A quantum dot of 19 unit cubes in three layers

Layer 1:
· · · · ·
· · · · ·
· A B · ·
C D E · ·
· · · · ·

Layer 2:
· · F · ·
· · G H ·
I J K L M
N O P Q ·
· · R · ·

Layer 3:
· · · · ·
· · S · ·
· · · · ·
· · · · ·
· · · · ·

Layers are stacked along z, with x to the right and y up the page. Bound the lowest eigenvalue λ of the continuum −∇² in the union of A to S, with ψ = 0 on its surface. Is the seven-point finite-difference eigenvalue a bound here?

Bounds are rounded outwards (lower ones down, upper ones up). Gaps come from the printed bounds.

Enlarging the dot lowers λ, so the enclosing 5×5×3 box gives λ ≥ π²(1/25 + 1/25 + 1/9) ≥ 1.886. The ball of the same volume 19, with a radius just under 1.6554, lies lower too (Faber–Krahn), so λ ≥ π²/1.6554² ≥ 3.601. Along a wall-to-wall chord of length ℓ, the kinetic energy is at least π²/ℓ² per unit probability. Summed over the axis-parallel chords through a point, 1/ℓ² is 1/25 + 1/25 + 1/4 = 33/100 in K; 1/25 + 1/16 + 1/4 = 141/400 in P; 1/25 + 1/4 + 1/4 = 27/50 in G and J; 1/16 + 1/4 + 1/4 = 9/16 in N and O; 1/9 + 1/4 + 1/4 = 11/18 in D and E; 1/4 + 1/4 + 1/4 = 3/4 in A and B; and no less in C, F, H, I, L, M, Q, R and S. So λ ≥ 33π²/100 ≥ 3.256.

A plane section, which costs at least its own lowest level (certified separately), can replace two of the chords. Each cube then pays for its section and for the chord normal to it.

normal | sections and their lower bounds | a cheapest cube | λ ≥
x | BEFGKPRS 4.46; ADJO 4.93; CIN 9.58; HLQ 10.96; M 19.73 | K: 4.46 + π²/25 | 4.85
y | CDENOPQ 3.49; ABIJKLM 4.48; GHS 9.58; F, R 19.73 | P: 3.49 + π²/25 | 3.88
z | FGHIJKLMNOPQR 2.28; ABCDE 4.69; S 19.73 | G: 2.28 + π²/4 | 4.74

The inscribed 2×2×2 box ABDEJKOP gives λ ≤ 3π²/4 ≤ 7.403. A better trial state mixes the normalized ground states of four boxes, each extended by zero: u₁ on ABDEJKOP (2×2×2, level 7.403), u₂ on IJKLNOPQ (4×2×1, level 12.96), u₃ on CDENOP (3×1×2, level 13.44) and u₄ on GHKLPQ (2×3×1, level 13.44). Where they overlap, (∫uᵢuⱼ, ∫∇uᵢ·∇uⱼ) is (0.509, 2.83) for u₁u₂; (0.486, 2.94) for u₁u₃; (0.154, 0.170) for u₁u₄; (0.321, 1.79) for u₂u₃; (0.486, 5.64) for u₂u₄; (0.0400, 0.00308) for u₃u₄. These are rounded to the safe side, and ψ = 10u₁ + u₂ + u₃ + u₄ has ∫ψ² ≥ 127.674 and ∫|∇ψ|² ≤ 913.80616, so λ ≤ 7.158.

Hersch's method gives each shared face its own number p, and adds p∫ψ² over that face to the energy on one side and −p∫ψ² on the other, which changes nothing in total. Each cube then separates into intervals with these Robin coefficients at their ends (∞ at walls), and λ is at least the lowest cube's level. The table gives each interval's two coefficients and its ground state, with rounded constants and coordinates measured within the cube, and adds up the exact levels, each rounded down.

cube | x ends: ground state | y | z | level ≥
A | (∞, 0): sin(πx/2) | (−0.2, ∞): sin(1.43(1−y)) | (∞, −0.3): sin(1.35z) | 2.46 + 2.05 + 1.82 = 6.33
B | (0, ∞): cos(πx/2) | (0.1, ∞): sin(1.63(1−y)) | (∞, −0.6): sin(1.05z) | 2.46 + 2.66 + 1.10 = 6.22
C | (∞, −2.1): sinh(2.03x) | (∞, ∞): sin(πy) | (∞, −0.8): sin(0.759z) | −4.12 + 9.86 + 0.57 = 6.31
D | (2.1, −0.1): sin(1.02x + 0.45) | (∞, 0.2): sin(1.69y) | (∞, −0.1): sin(1.50z) | 1.04 + 2.85 + 2.26 = 6.15
E | (0.1, ∞): sin(1.63(1−x)) | (∞, −0.1): sin(1.50y) | (∞, −0.5): sin(1.17z) | 2.66 + 2.26 + 1.35 = 6.27
F | (∞, ∞): sin(πx) | (−3.6, ∞): sinh(3.59(1−y)) | (∞, ∞): sin(πz) | 9.86 − 12.93 + 9.86 = 6.79
G | (∞, 2): sin(2.29x) | (−2.3, 3.6): sinh(2.29(1−y) + 0.75) | (∞, 3.6): sin(2.53z) | 5.23 − 5.25 + 6.39 = 6.37
H | (−2, ∞): sinh(1.92(1−x)) | (−1, ∞): (1−y) | (∞, ∞): sin(πz) | −3.67 + 9.86 = 6.19
I | (∞, −2.1): sinh(2.03x) | (−0.8, ∞): sin(0.759(1−y)) | (∞, ∞): sin(πz) | −4.12 + 0.57 + 9.86 = 6.31
J | (2.1, −0.2): sin(0.940x + 0.42) | (−0.1, ∞): sin(1.50(1−y)) | (0.3, ∞): sin(1.74(1−z)) | 0.88 + 2.26 + 3.03 = 6.17
K | (0.2, 2.1): sin(1.21(1−x) + 0.52) | (0, 2.3): cos(1.12y) | (0.6, ∞): sin(1.88(1−z)) | 1.46 + 1.25 + 3.53 = 6.24
L | (−2.1, 3.6): sinh(2.08(1−x) + 0.66) | (0, 1): cos(0.860y) | (∞, ∞): sin(πz) | −4.34 + 0.74 + 9.86 = 6.26
M | (−3.6, ∞): sinh(3.59(1−x)) | (∞, ∞): sin(πy) | (∞, ∞): sin(πz) | −12.93 + 9.86 + 9.86 = 6.79
N | (∞, −1.4): sinh(1.14x) | (∞, 0.8): sin(1.96y) | (0.8, ∞): sin(1.96(1−z)) | −1.31 + 3.83 + 3.83 = 6.35
O | (1.4, 0): cos(0.967(1−x)) | (∞, 0.1): sin(1.63y) | (0.1, ∞): sin(1.63(1−z)) | 0.93 + 2.66 + 2.66 = 6.25
P | (0, 2.5): cos(1.14x) | (3.6, 0): cos(1.24(1−y)) | (0.5, ∞): sin(1.84(1−z)) | 1.30 + 1.53 + 3.37 = 6.20
Q | (−2.5, ∞): sinh(2.46(1−x)) | (∞, 0): sin(πy/2) | (∞, ∞): sin(πz) | −6.08 + 2.46 + 9.86 = 6.24
R | (∞, ∞): sin(πx) | (∞, −3.6): sinh(3.59y) | (∞, ∞): sin(πz) | 9.86 − 12.93 + 9.86 = 6.79
S | (∞, ∞): sin(πx) | (∞, ∞): sin(πy) | (−3.6, ∞): sinh(3.59(1−z)) | 9.86 + 9.86 − 12.93 = 6.79

Hence λ ≥ 6.15, set by D, which beats the planes' 4.85. Subdividing tightens this. Each row below uses the optimal p on its grid for the lower bound, and Rayleigh–Ritz with piecewise triquadratic functions for the upper one. Graded parts grow as 1:3:5 from both ends.

parts per side | numbers p | functions | lower | upper | gap/upper | time
1 | 27 | 57 | 6.24 | 6.78 | 8.0% | 10 ms
2 equal | 336 | 787 | 6.39 | 6.67 | 4.2% | 70 ms
4 equal | 3168 | 7911 | 6.50 | 6.64 | 2.1% | 0.8 s
4 graded | 3168 | 7911 | 6.541 | 6.630 | 1.3% | 0.9 s
6 graded | 11232 | 28667 | 6.579 | 6.625 | 0.69% | 6.7 s

On a box, the seven-point Laplacian always underestimates λ. On this region it gives, in floating point:

spacing | inner points | eigenvalue | verdict
1/2 | 57 | 6.641 | too high
1/3 | 281 | 6.701 | too high
1/4 | 787 | 6.700 | too high
1/6 | 3101 | 6.683 | too high
1/8 | 7911 | 6.669 | too high

So it is not a lower bound here.